Ising tree of seven spins with a staggered mode

With Pauli matrices X, Y, Z, and no cut-off on the quanta, whose energy is the unit,
H = h + a†a + gV(a + a†), g = 0.2,
h = 0.5(X₁ + X₂ + X₃ + X₄ + X₅ + X₆ + X₇) + Z₁Z₂ + Z₂Z₃ + Z₃Z₄ + Z₃Z₅ + Z₃Z₆ + Z₃Z₇,
V = Z₁ − Z₂ + Z₃ − Z₄ − Z₅ − Z₆ − Z₇.
Enclose the lowest energy E.

Bounds are rounded outwards (lower ones down, upper ones up). Gaps come from the printed numbers.

h has the lowest level −6.695. With |A|² = A†A, dropping |a + gV|² leaves h − 0.04V² ≥ −8.452, where
V² = 7 − 2(Z₁Z₂ − Z₁Z₃ + Z₁Z₄ + Z₁Z₅ + Z₁Z₆ + Z₁Z₇ + Z₂Z₃ − Z₂Z₄ − Z₂Z₅ − Z₂Z₆ − Z₂Z₇ + Z₃Z₄ + Z₃Z₅ + Z₃Z₆ + Z₃Z₇ − Z₄Z₅ − Z₄Z₆ − Z₄Z₇ − Z₅Z₆ − Z₅Z₇ − Z₆Z₇).
The bound ignores the commutators
C = [h, V] = −i(Y₁ − Y₂ + Y₃ − Y₄ − Y₅ − Y₆ − Y₇),
D = [V, C] = −2(X₁ + X₂ + X₃ + X₄ + X₅ + X₆ + X₇),
C†C = 7 − 2(Y₁Y₂ − Y₁Y₃ + Y₁Y₄ + Y₁Y₅ + Y₁Y₆ + Y₁Y₇ + Y₂Y₃ − Y₂Y₄ − Y₂Y₅ − Y₂Y₆ − Y₂Y₇ + Y₃Y₄ + Y₃Y₅ + Y₃Y₆ + Y₃Y₇ − Y₄Y₅ − Y₄Y₆ − Y₄Y₇ − Y₅Y₆ − Y₅Y₇ − Y₆Y₇).

Eigenstates have ⟨[H, Va]⟩ = ⟨(C − V)a − gV²⟩ = 0. Adding cg times this and its adjoint turns the square into |a + g(1 − c)V − gcC|², and leaves h − g²[(1 + c²)V² − c(1 − c)D + c²C†C]. Its lowest level, a lower bound on E for any c, is at least −8.451 at c = 0.01, −8.450 at 0.02, −8.449 at 0.03, −8.450 at 0.05 and −8.459 at 0.1 (near the best of eleven values tried, 60 ms in all). For c = 0.03 the operator is
h − 0.040036V² + 0.001164D − 0.000036C†C = −0.280504 + 0.497672(X₁ + X₂ + X₃ + X₄ + X₅ + X₆ + X₇) + 0.000072(Y₁Y₂ − Y₁Y₃ + Y₁Y₄ + Y₁Y₅ + Y₁Y₆ + Y₁Y₇ + Y₂Y₃ − Y₂Y₄ − Y₂Y₅ − Y₂Y₆ − Y₂Y₇ + Y₃Y₄ + Y₃Y₅ + Y₃Y₆ + Y₃Y₇ − Y₄Y₅ − Y₄Y₆ − Y₄Y₇ − Y₅Y₆ − Y₅Y₇ − Y₆Y₇) + 1.080072(Z₁Z₂ + Z₂Z₃ + Z₃Z₄ + Z₃Z₅ + Z₃Z₆ + Z₃Z₇) − 0.080072(Z₁Z₃ − Z₁Z₄ − Z₁Z₅ − Z₁Z₆ − Z₁Z₇ + Z₂Z₄ + Z₂Z₅ + Z₂Z₆ + Z₂Z₇ + Z₄Z₅ + Z₄Z₆ + Z₄Z₇ + Z₅Z₆ + Z₅Z₇ + Z₆Z₇).

The adiabatic bound works with the coordinate q = (a + a†)/2 instead. The zero-point energy of an oscillator of frequency κ gives a†a ≥ (1 − κ²)q² − (1 − κ)/2, and what is left can be minimized at each q. The lowest level of h + 0.4qV is concave in q, so it lies above its chords, and its slope is at most 2.8 in size. At q = 0, ±0.2, …, ±1.6 it is at least −6.695, −7.205, −7.726, −8.251, −8.78, −9.312, −9.848, −10.385, −10.925. With κ = 0.15 the worst piece is −6.626 − 2.685q + 0.9775q² − 0.425, at q ≈ 1.373, so E ≥ −8.895. A finer and wider grid gives −8.895 at κ = 0.15, and a coherent state at q = 1.35 gives E ≤ −8.427.

Ritz gives −7.581 with 1 quantum, −8.011 with 2, −8.348 with 4 and −8.43214 with 8. From below, E ≥ x if every 128×128 pivot Fₙ = h + n − x − (n + 1)g²VFₙ₊₁⁻¹V is positive, where a completed square shows Fₙ ≥ n/2 for large n. With that and Ritz at 24 quanta, E is in [−8.4328628, −8.4328627] (0.4 s). Relative to the shift from h's level (≈ 1.74) the gaps are 1.1% (square), 0.93% (commutator) and 27% (adiabatic).

uncertified means | h | V² | D | C†C
lowest level at c = 0 | −6.63 | 45.41 | 3.91 | 6.66
at c = 0.03 | −6.63 | 45.45 | 3.89 | 6.66
Ritz state, with ⟨a†a⟩ ≈ 1.8 | −6.62 | 45.67 | 3.75 | 6.87

As g varies, with the lower bounds on the left:
g | square | commutator (c) | adiabatic (κ) | E | coherent state
0.05 | −6.800 | −6.800 (0.05) | −7.043 (0.7) | [−6.798, −6.797] | −6.792
0.1 | −7.120 | −7.119 (0.05) | −7.488 (0.4) | [−7.112, −7.111] | −7.106
0.15 | −7.667 | −7.665 (0.05) | −8.088 (0.25) | [−7.652, −7.651] | −7.646
0.2 | −8.452 | −8.449 (0.03) | −8.895 (0.15) | [−8.433, −8.432] | −8.427
0.3 | −10.771 | −10.768 (0.03) | −11.230 (0.05) | [−10.749, −10.748] | −10.742
0.4 | −14.104 | −14.101 (0.02) | −14.574 (0.05) | [−14.083, −14.082] | −14.078